Density-matrix bounds for the thiocyanate ion (NCS⁻) as the orbital space grows

The model geometry is linear, with these bond lengths in Å: C–S 1.66; C–N 1.18. H(M) is the Coulomb Hamiltonian of 10 electrons in the 5 highest filled orbitals of restricted Hartree–Fock/def2-SVP and the first M − 5 of their MP2 natural virtual orbitals, with 10 inner orbitals (8 a₁, 1 b₁, 1 b₂) kept full. This finite model is defined by its integrals in double precision, and its lower bounds say nothing about the continuum.

Orbitals (C2v labels; main atomic weights; outer means beyond the valence shells):
1 (a₁): σ(C–S, C–N); N 2p 41%, S 3p 22%, N 2s 15%
2 (b₁), 3 (b₂): π(C–S, C–N); C 2p 46%, N 2p 39%
4 (b₁), 5 (b₂): nonbonding π; S 3p 77%, N 2p 22%
6 (b₁), 7 (b₂): π*(C–N); C 2p 52%, N 2p 39%
8 (a₁): σ*(C–S); S 3p 36%, C 2s 26%, non-valence 25%
9 (a₁): partly outer σ
10 (a₁), 11 (a₂): outer S dδ

E(M) is its lowest singlet eigenvalue, in millihartree (mEh) from the Hartree–Fock determinant Φ, at −489.6816 hartree. How tight are the lower bounds at M = 7, 8, 9 and 11, and does a bound for one space hold in the next?

Energy bounds are rounded outwards (lower ones down, upper ones up), and the tabulated MP2, CCSD and CCSD(T) energies towards E. The gaps and percentages that follow come from the printed numbers.

⟨H⟩ is linear in the one- and two-electron density matrices (the moments), so its minimum under conditions that every state obeys is a lower bound, here certified in interval arithmetic. The minimizing moments are called the optimum. With annihilators a, occupations n = a†a and their total N, ⟨B†B⟩ ≥ 0 for any linear combination B of monomials aa (D), a†a† (Q) or a†a (G). For aaa (T1) or a†aa (T2), the three-electron terms cancel in ⟨B†B + BB†⟩ ≥ 0. The moments are spin-invariant, and obey the sum rules ⟨X(N − 10)⟩ = ⟨XS_z⟩ = 0 for X = 1 or a†a.

The MP2 occupations of orbitals 6 to 11 are 0.051, 0.051, 0.013, 0.011, 0.0086, 0.0086. Full CI gives the trial states Ψ, which are numerically exact.
M | determinants | totally symmetric singlet functions | distinct moments | E ≤
7 | C(7,5)² = 441 | 69 | 239 | −73.166
8 | C(8,5)² = 3,136 | 326 | 337 | −84.551
9 | C(9,5)² = 15,876 | 1,386 | 504 | −99.722
11 | C(11,5)² = 213,444 | 15,436 | 1,039 | −125.997

Lower bounds, each with its gap over the correlation energy −E(M) and its seconds:
M | DQ | DQG | DQG+T1 | DQG+T1+T2
7 | −255.7 (249%, 0.04) | −75.51 (3.2%, 0.1) | −75.165 (2.7%, 0.2) | −73.717 (0.75%, 0.8)
8 | −397 (370%, 0.06) | −90.34 (6.8%, 0.1) | −88.02 (4.1%, 0.3) | −85.311 (0.90%, 1.7)
9 | −622 (524%, 0.1) | −109.11 (9.4%, 0.2) | −104.78 (5.1%, 0.4) | −100.550 (0.83%, 3.9)
11 | −1494 (1086%, 0.5) | −147.3 (17%, 1) | −137.71 (9.3%, 2.0) | −127.164 (0.93%, 19)

At M = 7 (moments are uncertified), the DQG optimum violates T2, for example on orbitals 2, 3 [π(C–S, C–N)], 4, 5 [nonbonding π] and 6, 7 [π*(C–N)]. Take B₁ = a†₃↓a₇↑a₂↑, B₂ = a†₅↓a₇↑a₄↑ and B₃ = a†₇↓a₇↑a₆↑ (braces are anticommutators).
rounded mean of | Ψ | DQG
{B₁†, B₁} = n₂↑(1−n₃↓)n₇↑ + (1−n₂↑)n₃↓(1−n₇↑) = n₃↓ − n₂↑n₃↓ + n₂↑n₇↑ − n₃↓n₇↑ | 0.0212 | 0.0234
{B₂†, B₂} = n₄↑(1−n₅↓)n₇↑ + (1−n₄↑)n₅↓(1−n₇↑) | 0.0117 | 0.0130
{B₃†, B₃} = n₆↑n₇↑(1−n₇↓) + (1−n₆↑)(1−n₇↑)n₇↓ | 0.0079 | 0.0074
{B₁†, B₂} = [n₇↑ + (1−n₇↑)]a†₂↑a†₅↓a₄↑a₃↓ = a†₂↑a†₅↓a₄↑a₃↓ | 0.0012 | 0.0013
{B₁†, B₃} = [n₇↑ + (1−n₇↑)]a†₂↑a†₇↓a₆↑a₃↓ = a†₂↑a†₇↓a₆↑a₃↓ | −0.0095 | −0.0103
{B₂†, B₃} = [n₇↑ + (1−n₇↑)]a†₄↑a†₇↓a₆↑a₅↓ = a†₄↑a†₇↓a₆↑a₅↓ | 0.0058 | 0.0065
For B = B₁ − B₂ + 2B₃, the last column gives ⟨B†B + BB†⟩ = 0.0234 + 0.0130 + 4×0.0074 − 2×0.0013 − 4×0.0103 − 4×0.0065 = −0.0038, against 0.0009 in Ψ. Alone, this 3×3 block gives E ≥ −75.48, closing 1.3% of the gap.

At M = 8, the DQG optimum violates T1, for example on orbitals 1 [σ(C–S, C–N)], 2 [π(C–S, C–N)], 4 [nonbonding π] and 8 [σ*(C–S)]. Take B₁ = a₈↑a₂↑a₁↑ and B₂ = a₈↑a₄↑a₁↑.
rounded mean of | Ψ | DQG
{B₁†, B₁} = n₁↑n₂↑n₈↑ + (1−n₁↑)(1−n₂↑)(1−n₈↑) = 1 − n₁↑ − n₂↑ − n₈↑ + n₁↑n₂↑ + n₁↑n₈↑ + n₂↑n₈↑ | 0.0009 | 0.0004
{B₂†, B₂} = n₁↑n₄↑n₈↑ + (1−n₁↑)(1−n₄↑)(1−n₈↑) | 0.0007 | 0.0000
{B₁†, B₂} = [n₁↑n₈↑ − (1−n₁↑)(1−n₈↑)]a†₂↑a₄↑ = −(1 − n₁↑ − n₈↑)a†₂↑a₄↑ | −0.0002 | −0.0009
In the last column B₂ has a mean square of about zero, which by Cauchy–Schwarz leaves no room for such a cross term. For B = B₁ + B₂, ⟨B†B + BB†⟩ = 0.0004 + 0.0000 − 2×0.0009 = −0.0014, against 0.0012 in Ψ. Alone, this 2×2 block gives E ≥ −90.29, closing 0.9% of the gap.

At M = 8, the DQG optimum violates T2, for example on orbitals 1 [σ(C–S, C–N)], 6 [π*(C–N)] and 8 [σ*(C–S)]. Take B₁ = a†₁↓a₈↑a₆↓ and B₂ = a†₆↑a₈↑a₁↑.
rounded mean of | Ψ | DQG
{B₁†, B₁} = (1−n₁↓)n₆↓n₈↑ + n₁↓(1−n₆↓)(1−n₈↑) = n₁↓ − n₁↓n₆↓ − n₁↓n₈↑ + n₆↓n₈↑ | 0.9622 | 0.9609
{B₂†, B₂} = n₁↑(1−n₆↑)n₈↑ + (1−n₁↑)n₆↑(1−n₈↑) | 0.0015 | 0.0001
{B₁†, B₂} = [n₈↑ + (1−n₈↑)]a†₆↑a†₆↓a₁↓a₁↑ = a†₆↑a†₆↓a₁↓a₁↑ | −0.0195 | −0.0346
In the last column the cross term's size exceeds the Cauchy–Schwarz limit √(0.9609×0.0001) = 0.0098. For B = B₁ + 18B₂, ⟨B†B + BB†⟩ = 0.9609 + 324×0.0001 − 36×0.0346 = −0.2523, against 0.7462 in Ψ. Alone, this 2×2 block gives E ≥ −90.29, closing 0.9% of the gap.

At M = 9, the DQG optimum violates T1, for example on orbitals 1 [σ(C–S, C–N)], 2 [π(C–S, C–N)], 4 [nonbonding π], 6 [π*(C–N)] and 9 [partly outer σ]. Take B₁ = a₄↑a₂↑a₁↑ and B₂ = a₉↑a₆↑a₄↑.
rounded mean of | Ψ | DQG
{B₁†, B₁} = n₁↑n₂↑n₄↑ + (1−n₁↑)(1−n₂↑)(1−n₄↑) = 1 − n₁↑ − n₂↑ − n₄↑ + n₁↑n₂↑ + n₁↑n₄↑ + n₂↑n₄↑ | 0.9630 | 0.9612
{B₂†, B₂} = n₄↑n₆↑n₉↑ + (1−n₄↑)(1−n₆↑)(1−n₉↑) | 0.0018 | −0.0001
{B₁†, B₂} = [n₄↑ + (1−n₄↑)]a†₁↑a†₂↑a₉↑a₆↑ = a†₁↑a†₂↑a₉↑a₆↑ | 0.0259 | 0.0279
The last column's −0.0001 for B₂ is already impossible, and the cross term makes it worse. For B = B₁ − 21B₂, ⟨B†B + BB†⟩ = 0.9612 − 441×0.0001 − 42×0.0279 = −0.2547, against 0.6690 in Ψ. Alone, this 2×2 block gives E ≥ −109.08, closing 0.3% of the gap.

The best bounds enclose the fall in E at each step. The last two columns name the first trial state that lies below the smaller space's lower bound.
step | at least | at most | undercuts DQG | undercuts DQ
7 → 8 | −73.717 − (−84.551) = 10.834 | −73.166 − (−85.311) = 12.145 | M = 8 | none here
8 → 9 | −85.311 − (−99.722) = 14.411 | −84.551 − (−100.550) = 15.999 | M = 9 | none here
9 → 11 | −100.550 − (−125.997) = 25.447 | −99.722 − (−127.164) = 27.442 | M = 11 | none here
So a bound does not carry over: the best one for M = 7, 8 or 9 is provably false in the next space.

Floating-point approximations, and the side of E(M) on which the bounds put them:
M | MP2 | CCSD | CCSD(T)
7 | −62.5 above | −71.76 above | −72.59 above
8 | −73.3 above | −82.68 above | −83.85 above
9 | −93.1 above | −97.80 above | −98.80 above
11 | −115.1 above | −123.8 above | −125.05 above
With all 31 virtual orbitals, MP2 gives −218.9.